A ground-state bootstrap for a spin-½ chain with XXZ, XZX, XZ and ZZ terms

Each site n ∈ ℤ has a spin ½, with Pauli matrices Xₙ, Yₙ, Zₙ, and

H = Σₙ [−XₙXₙ₊₁Zₙ₊₂ − 0.25 XₙZₙ₊₁Xₙ₊₂ + 0.5 (XₙZₙ₊₁ + ZₙZₙ₊₁)].

Without a trial state, bound ⟨ZₙZₙ₊₂⟩ and the energy per site, e, in every translation-invariant ground state.

Bounds are rounded outwards (lower ones down, upper ones up). Widths and percentages come from the printed bounds.

A ground state is stationary and no local operator A can lower its energy, so ⟨[H, A]⟩ = 0 and ⟨A†[H, A]⟩ ≥ 0. Here

[H, Xₙ] = 2i(0.5Xₙ₋₁Yₙ + 0.5Zₙ₋₁Yₙ + 0.5YₙZₙ₊₁ − Xₙ₋₂Xₙ₋₁Yₙ − 0.25Xₙ₋₁YₙXₙ₊₁),
[H, Yₙ] = 2i(−0.5Xₙ₋₁Xₙ − 0.5Zₙ₋₁Xₙ − 0.5XₙZₙ₊₁ + 0.5ZₙZₙ₊₁ + Xₙ₋₂Xₙ₋₁Xₙ − 0.25Xₙ₋₂Zₙ₋₁Zₙ + 0.25Xₙ₋₁XₙXₙ₊₁ − Xₙ₋₁ZₙZₙ₊₁ − ZₙXₙ₊₁Zₙ₊₂ − 0.25ZₙZₙ₊₁Xₙ₊₂),
[H, Zₙ] = 2i(−0.5YₙZₙ₊₁ + 0.25Xₙ₋₂Zₙ₋₁Yₙ + Xₙ₋₁YₙZₙ₊₁ + YₙXₙ₊₁Zₙ₊₂ + 0.25YₙZₙ₊₁Xₙ₊₂).

A semidefinite program over locally translation-invariant density matrices on four spins gives only ⟨ZₙZₙ₊₂⟩ ≥ −1. Each line adds one equation, or the real part of one inequality, rescaled and with its strings translated to the origin. It was picked for its gain and brevity, from up to 12 violated ones tried at that step. Its value at the previous optimum and the program's new bound follow.
- A = X₁X₂ + Y₁Y₂: ⟨2X₁Z₂ + 2Z₁Z₂ − X₁Z₃ − 2Z₁Z₃ − 4X₁X₂Z₃ − X₁Z₂X₃ + 2X₁X₂Z₄⟩ ≤ 0 (was 2.00), and now ⟨ZₙZₙ₊₂⟩ ≥ −0.933.
- A = Y₁X₂: ⟨X₁X₂ − 4Z₁Z₃ − 2X₁X₂X₃ + 2Y₁Y₂Z₃ − 2Z₁X₂X₃ + 4X₁X₂X₃X₄ − X₁Z₂Z₃X₄⟩ = 0 (was 5.59), and now ⟨ZₙZₙ₊₂⟩ ≥ −0.844.
- A = X₁ − Z₁X₂: ⟨X₁X₂ − 2X₁Z₂ − 8Z₁Z₂ + 4Z₁Z₃ − 2X₁X₂X₃ + 8X₁X₂Z₃ + 2X₁Z₂X₃ − 2Y₁Y₂Z₃ − 2Z₁X₂X₃ + 4X₁X₂X₃X₄ + X₁Z₂Z₃X₄⟩ ≥ 0 (was −4.61), and now ⟨ZₙZₙ₊₂⟩ ≥ −0.668.
- A = Y₁: ⟨2X₁X₂ + 2X₁Z₂ + 2Z₁X₂ − 2Z₁Z₂ − 5X₁X₂X₃ + 5X₁Z₂Z₃ + 4Z₁X₂Z₃ + Z₁Z₂X₃⟩ = 0 (was −1.25), and now ⟨ZₙZₙ₊₂⟩ ≥ −0.661.

Starting afresh from ⟨ZₙZₙ₊₂⟩ ≤ 1:
- A = X₂ − iZ₁Y₂: ⟨X₁Z₂ + 2Z₁Z₂ + Z₁Z₃ − 2X₁X₂Z₃ − X₁Z₂X₃⟩ ≤ −1 (was 1.00), and still ⟨ZₙZₙ₊₂⟩ ≤ 1.
- A = Y₁: ⟨2X₁X₂ + 2X₁Z₂ + 2Z₁X₂ − 2Z₁Z₂ − 5X₁X₂X₃ + 5X₁Z₂Z₃ + 4Z₁X₂Z₃ + Z₁Z₂X₃⟩ = 0 (was 1.71), and now ⟨ZₙZₙ₊₂⟩ ≤ 0.991.
- A = Y₁X₂: ⟨X₁X₂ − 4Z₁Z₃ − 2X₁X₂X₃ + 2Y₁Y₂Z₃ − 2Z₁X₂X₃ + 4X₁X₂X₃X₄ − X₁Z₂Z₃X₄⟩ = 0 (was −1.92), and now ⟨ZₙZₙ₊₂⟩ ≤ 0.936.
- A = 2Z₁ + X₁X₂: ⟨X₁X₂ + 6X₁Z₂ + 2Z₁Z₂ + 4Z₁Z₃ − 2X₁X₂X₃ − 20X₁X₂Z₃ − 5X₁Z₂X₃ + 2Y₁Y₂Z₃ − 2Z₁X₂X₃ + 4X₁X₂X₃X₄ + X₁Z₂Z₃X₄⟩ ≤ 0 (was 4.56), and now ⟨ZₙZₙ₊₂⟩ ≤ 0.880.

Starting afresh from e ≤ 1.107:
- A = X₂ − 2iX₁Y₂: ⟨20X₁ − 26X₁Z₂ − 20Z₁Z₂ − 8X₁Z₃ + 68X₁X₂Z₃ + 9X₁Z₂X₃⟩ ≥ 8 (was −74.10), and now e ≤ 0.227.
- A = X₁Z₂ − Y₁Y₂: ⟨8X₁Z₂ + 8Z₁Z₂ − 4X₁X₃ − 4Z₁X₃ − 4Z₁Z₃ − 20X₁X₂Z₃ − 3X₁Z₂X₃ + 8X₁X₂X₄ + 8Z₁X₃Z₄ + 2Z₁Z₃X₄⟩ ≤ 0 (was 9.92), and now e ≤ 0.179.
- A = 2X₂ − iZ₁Y₂: ⟨10X₁Z₂ + 20Z₁Z₂ + 8Z₁Z₃ − 20X₁X₂Z₃ − 7X₁Z₂X₃⟩ ≤ −8 (was 10.48), and now e ≤ −0.025.

The state may be averaged over complex conjugation and over the Pauli strings that commute with H, which settles many equations. With the remaining ones that fit the window (for single strings A within it), and the inequalities of all A on k adjacent spins, the bounds are as follows. Widths are those of e, relative to the estimate |e| ≈ 0.95787 from the trial state below.

spins | k | equations | ⟨ZₙZₙ₊₂⟩ | e | width / |e| | time
3 | 1 | 1 | −1 to 1 | −1.356 to 0.057 | 148% | 0.06 s
4 | 2 | 5 | −0.584 to 0.734 | −1.060 to −0.267 | 83% | 0.1 s
5 | 3 | 22 | −0.225 to 0.480 | −0.9743 to −0.650 | 34% | 2 s
6 | 3 | 92 | −0.178 to 0.424 | −0.9742 to −0.670 | 32% | 28 s

A matrix-product state of bond dimension 32 has ⟨ZₙZₙ₊₂⟩ = 0.2677 and proves e ≤ −0.95787. On five spins:

conditions | ⟨ZₙZₙ₊₂⟩
equations only | −0.700 to 0.694
equations, k = 1 | −0.699 to 0.686
equations, k = 2 | −0.500 to 0.584
equations, k = 3 | −0.225 to 0.480
e ≤ −0.95787 only | 0.046 to 0.457
equations, k = 3, e ≤ −0.95787 | 0.075 to 0.387

The interval from commutators, of width 0.705, is 1.7 times wider than the one from the trial energy, of width 0.411. On five spins positivity alone gives e ≥ −0.9773, and commutators raise that to −0.9743, closing about 15% of its gap to −0.95787. Without a trial state, the best bounds are −0.178 ≤ ⟨ZₙZₙ₊₂⟩ ≤ 0.424 and −0.9742 ≤ e ≤ −0.670. They come from the first table's row for six spins. The programs' certificates are not printed.